Squares of differential operators for a quartic dispersion

(a) On the line, with p = −i d/dx, let H = p⁴ + px²p + 3p² + 3x². Enclose E₀, the infimum of ⟨H⟩.
(b) As in (a), with H = p⁴ + 2px²p + 3p² + 3x².
(c) As in (a), with H = p⁴ + 3px²p + 3p² + 3x².

Bounds are rounded outwards (lower ones down, upper ones up). Gaps and percentages come from the rounded numbers as printed.

(a) H is real, so take ψ real. Products are reduced by parts: ∫fψψ′ = −½∫f′ψ², ∫fψ′ψ″ = −½∫f′ψ′² and ∫fψψ″ = ∫(½f″ψ² − fψ′²).

The squares
  ‖ψ″ + (1/2)ψ‖² = ⟨p⁴ − p² + 1/4⟩
  ‖xψ′‖² = ⟨px²p⟩
  4‖ψ′ + (27/32)xψ‖² = ⟨4p² + (729/256)x² − 27/8⟩
  (39/256)‖xψ‖² = ⟨(39/256)x²⟩
add up to ⟨H − 25/8⟩, so E₀ ≥ 25/8 = 3.125.

Mixing xψ′ into the squares does better:
  ‖ψ″ + xψ′ + (2/3)ψ‖² = ⟨p⁴ + px²p − (7/3)p² − 2/9⟩
  (16/3)‖ψ′ + (3/4)xψ‖² = ⟨(16/3)p² + 3x² − 4⟩
These add up to ⟨H − 38/9⟩, so E₀ ≥ 38/9 > 4.222.

The state e^(−3x²/8) has ⟨p⁴⟩ = 27/64, ⟨px²p⟩ = 3/4, ⟨p²⟩ = 3/8 and ⟨x²⟩ = 2/3, so E₀ ≤ 27/64 + 3/4 + 9/8 + 2 = 275/64 < 4.297.

So 4.222 ≤ E₀ ≤ 4.297, a gap of 2.0% of the height above the least value of H's Weyl symbol (3.79). Numerically (uncertified) E₀ ≈ 4.2911. On the same scale the lower bounds 3.125 and 4.222 miss it by 31% and 1.8%, and the upper by 0.16%.

(b) The squares
  ‖ψ″ + (1/2)ψ‖² = ⟨p⁴ − p² + 1/4⟩
  2‖xψ′‖² = ⟨2px²p⟩
  4‖ψ′ + (27/32)xψ‖² = ⟨4p² + (729/256)x² − 27/8⟩
  (39/256)‖xψ‖² = ⟨(39/256)x²⟩
add up to ⟨H − 25/8⟩, so E₀ ≥ 25/8 > 3.12.

Mixing xψ′ into the squares does better:
  ‖ψ″ + (4/3)xψ′ + ψ‖² = ⟨p⁴ + (16/9)px²p − (10/3)p² − 1/3⟩
  (2/9)‖xψ′ + (3/4)ψ‖² = ⟨(2/9)px²p − 1/24⟩
  (19/3)‖ψ′ + (13/19)xψ‖² = ⟨(19/3)p² + (169/57)x² − 13/3⟩
  (2/57)‖xψ‖² = ⟨(2/57)x²⟩
These add up to ⟨H − 113/24⟩, so E₀ ≥ 113/24 > 4.70.

The state e^(−x²/3) has ⟨p⁴⟩ = 1/3, ⟨px²p⟩ = 3/4, ⟨p²⟩ = 1/3 and ⟨x²⟩ = 3/4, so E₀ ≤ 1/3 + 3/2 + 1 + 9/4 = 61/12 < 5.09.

So 4.70 ≤ E₀ ≤ 5.09, a gap of 9.8% of the height above the least value of H's Weyl symbol (3.99). Numerically (uncertified) E₀ ≈ 4.994. On the same scale the lower bounds 3.12 and 4.70 miss it by 47% and 7.4%, and the upper by 2.4%.

(c) The squares
  ‖ψ″ + (1/2)ψ‖² = ⟨p⁴ − p² + 1/4⟩
  3‖xψ′‖² = ⟨3px²p⟩
  4‖ψ′ + (27/32)xψ‖² = ⟨4p² + (729/256)x² − 27/8⟩
  (39/256)‖xψ‖² = ⟨(39/256)x²⟩
add up to ⟨H − 25/8⟩, so E₀ ≥ 25/8 > 3.12.

Mixing xψ′ into the squares does better:
  ‖ψ″ + (5/3)xψ′ + (4/3)ψ‖² = ⟨p⁴ + (25/9)px²p − (13/3)p² − 4/9⟩
  (2/9)‖xψ′ + (1/2)ψ‖² = ⟨(2/9)px²p − 1/18⟩
  (22/3)‖ψ′ + (7/11)xψ‖² = ⟨(22/3)p² + (98/33)x² − 14/3⟩
  (1/33)‖xψ‖² = ⟨(1/33)x²⟩
These add up to ⟨H − 31/6⟩, so E₀ ≥ 31/6 > 5.16.

The state e^(−x²/3) has ⟨p⁴⟩ = 1/3, ⟨px²p⟩ = 3/4, ⟨p²⟩ = 1/3 and ⟨x²⟩ = 3/4, so E₀ ≤ 1/3 + 9/4 + 1 + 9/4 = 35/6 < 5.84.

So 5.16 ≤ E₀ ≤ 5.84, a gap of 16% of the height above the least value of H's Weyl symbol (4.16). Numerically (uncertified) E₀ ≈ 5.662. On the same scale the lower bounds 3.12 and 5.16 miss it by 61% and 12%, and the upper by 4.3%.